Anticommutation bounds for Ising bonds with mixed axes in a field on a 13-site fragment of the face-centred cubic lattice

With Pauli matrices X, Y, Z on 13 sites, H is the sum of
−2XᵢXⱼ on i–j = 3–7, 4–7, 5–6, 6–7, 7–8, 7–10, 7–11, 8–9
−2ZᵢZⱼ on i–j = 1–2, 3–8, 4–9, 5–10, 6–11, 12–13
−3YᵢYⱼ on i–j = 1–4, 2–4, 3–4, 4–8, 6–10, 10–11, 10–12, 10–13
−Zᵢ on every site
Bound its lowest eigenvalue E₀.

Bounds, including those on the stars' eigenvalues, are rounded outwards (lower ones down, upper ones up). Percentages come from the printed bounds.

The 35 terms alone give E₀ ≥ −14×2 − 8×3 − 13×1 = −65. If strings P anticommute in pairs, (Σ cP)² = Σ c². Split H into such groups, and add up their minima:
  −2X₃X₇ − 2Z₃Z₈ − 3Y₃Y₄ ≥ −√17
  −2X₄X₇ − 2Z₄Z₉ − 3Y₂Y₄ ≥ −√17
  −2X₅X₆ − 2Z₆Z₁₁ − 3Y₆Y₁₀ ≥ −√17
  −2X₆X₇ − Z₆ ≥ −√5
  −2X₇X₈ − Z₇ ≥ −√5
  −2X₇X₁₀ − 2Z₅Z₁₀ − 3Y₁₀Y₁₂ ≥ −√17
  −2X₇X₁₁ − 3Y₁₀Y₁₁ − Z₁₁ ≥ −√14
  −2X₈X₉ − 3Y₄Y₈ − Z₈ ≥ −√14
  −2Z₁Z₂ − 3Y₁Y₄ ≥ −√13
  −2Z₁₂Z₁₃ − 3Y₁₀Y₁₃ ≥ −√13
  the 9 terms left, one by one, ≥ −9
So E₀ ≥ −4×√17 − 2×√5 − 2×√14 − 2×√13 − 9×1 ≥ −44.659.

Halving some terms between two groups does better:
  −X₃X₇ − 1.5Y₃Y₄ − Z₃ ≥ −√4.25
  −X₃X₇ − Z₇ ≥ −√2
  −X₄X₇ − 2Z₄Z₉ − 1.5Y₃Y₄ ≥ −√7.25
  −X₄X₇ − 1.5Y₁Y₄ − Z₄ ≥ −√4.25
  −X₅X₆ − 1.5Y₆Y₁₀ − Z₆ ≥ −√4.25
  −X₅X₆ − Z₅ ≥ −√2
  −2X₆X₇ − 2Z₆Z₁₁ − 1.5Y₆Y₁₀ ≥ −√10.25
  −2X₇X₈ − 2Z₃Z₈ − 1.5Y₄Y₈ ≥ −√10.25
  −X₇X₁₀ − 2Z₅Z₁₀ − 1.5Y₁₀Y₁₁ ≥ −√7.25
  −X₇X₁₀ − 1.5Y₁₀Y₁₃ − Z₁₀ ≥ −√4.25
  −2X₇X₁₁ − 1.5Y₁₀Y₁₁ − Z₁₁ ≥ −√7.25
  −X₈X₉ − 1.5Y₄Y₈ − Z₈ ≥ −√4.25
  −X₈X₉ − Z₉ ≥ −√2
  −2Z₁Z₂ − 1.5Y₂Y₄ ≥ −2.5
  −2Z₁₂Z₁₃ − 1.5Y₁₀Y₁₂ ≥ −2.5
  −1.5Y₁Y₄ − Z₁ ≥ −√3.25
  −1.5Y₂Y₄ − Z₂ ≥ −√3.25
  −1.5Y₁₀Y₁₂ − Z₁₂ ≥ −√3.25
  −1.5Y₁₀Y₁₃ − Z₁₃ ≥ −√3.25
So E₀ ≥ −5×√4.25 − 3×√2 − 3×√7.25 − 2×√10.25 − 2×2.5 − 4×√3.25 ≥ −41.243.

Or split H into stars, each with the field on a site and half of each of its bonds. Their lowest eigenvalues are at least −2.501 for {1,2,12,13}, −2.693 for {3,11}, −6.404 for {4,10}, −2.237 for {5,9}, −3.202 for {6,8} and −6.083 for {7}, so E₀ ≥ −45.159.

From above, take a stabilizer state with Z₅ = Z₇ = Z₉ = Y₁Y₄ = Y₂Y₄ = Y₃Y₄ = Y₄Y₈ = Y₆Y₁₀ = Y₁₀Y₁₁ = Y₁₀Y₁₂ = Y₁₀Y₁₃ = +1. The other 24 terms average 0, as each anticommutes with one of these (X₃X₇ with Z₇, X₄X₇ with Z₇, X₅X₆ with Z₅, X₆X₇ with Z₇, X₇X₈ with Z₇, X₇X₁₀ with Z₇, X₇X₁₁ with Z₇, X₈X₉ with Z₉, …). So E₀ ≤ −8×3 − 3×1 = −27.

A Lanczos vector on 8192 states certifies E₀ ≤ −35.50502. Relative to that upper bound, the groups are 16% off, the stars 27% and the stabilizer state 24%. A moment bound minimizes ⟨H⟩ requiring only ⟨O†O⟩ ≥ 0, for O in the span of 1 and:
  the 39 single Paulis (99 moments after symmetry): E₀ ≥ −52.937, 49% off
  the 35 terms, knowing only which anticommute (Lovász): E₀ ≥ −40.379, 14% off
  the terms, with their true products (220 moments, 0.3 s): E₀ ≥ −39.075, 10% off
  + all strings on a site or bond (1799 moments, 3 s): E₀ ≥ −35.772, 0.75% off
  + products of touching terms (2522 moments, 7 s): E₀ ≥ −35.622, 0.33% off

Uncertified means of each type of term:
term | Lovász | last relaxation | a ground state
XX | 0.544 | 0.495 | 0.499
ZZ | 0.608 | 0.464 | 0.476
YY | 0.656 | 0.613 | 0.597
Z | 0.664 | 0.571 | 0.575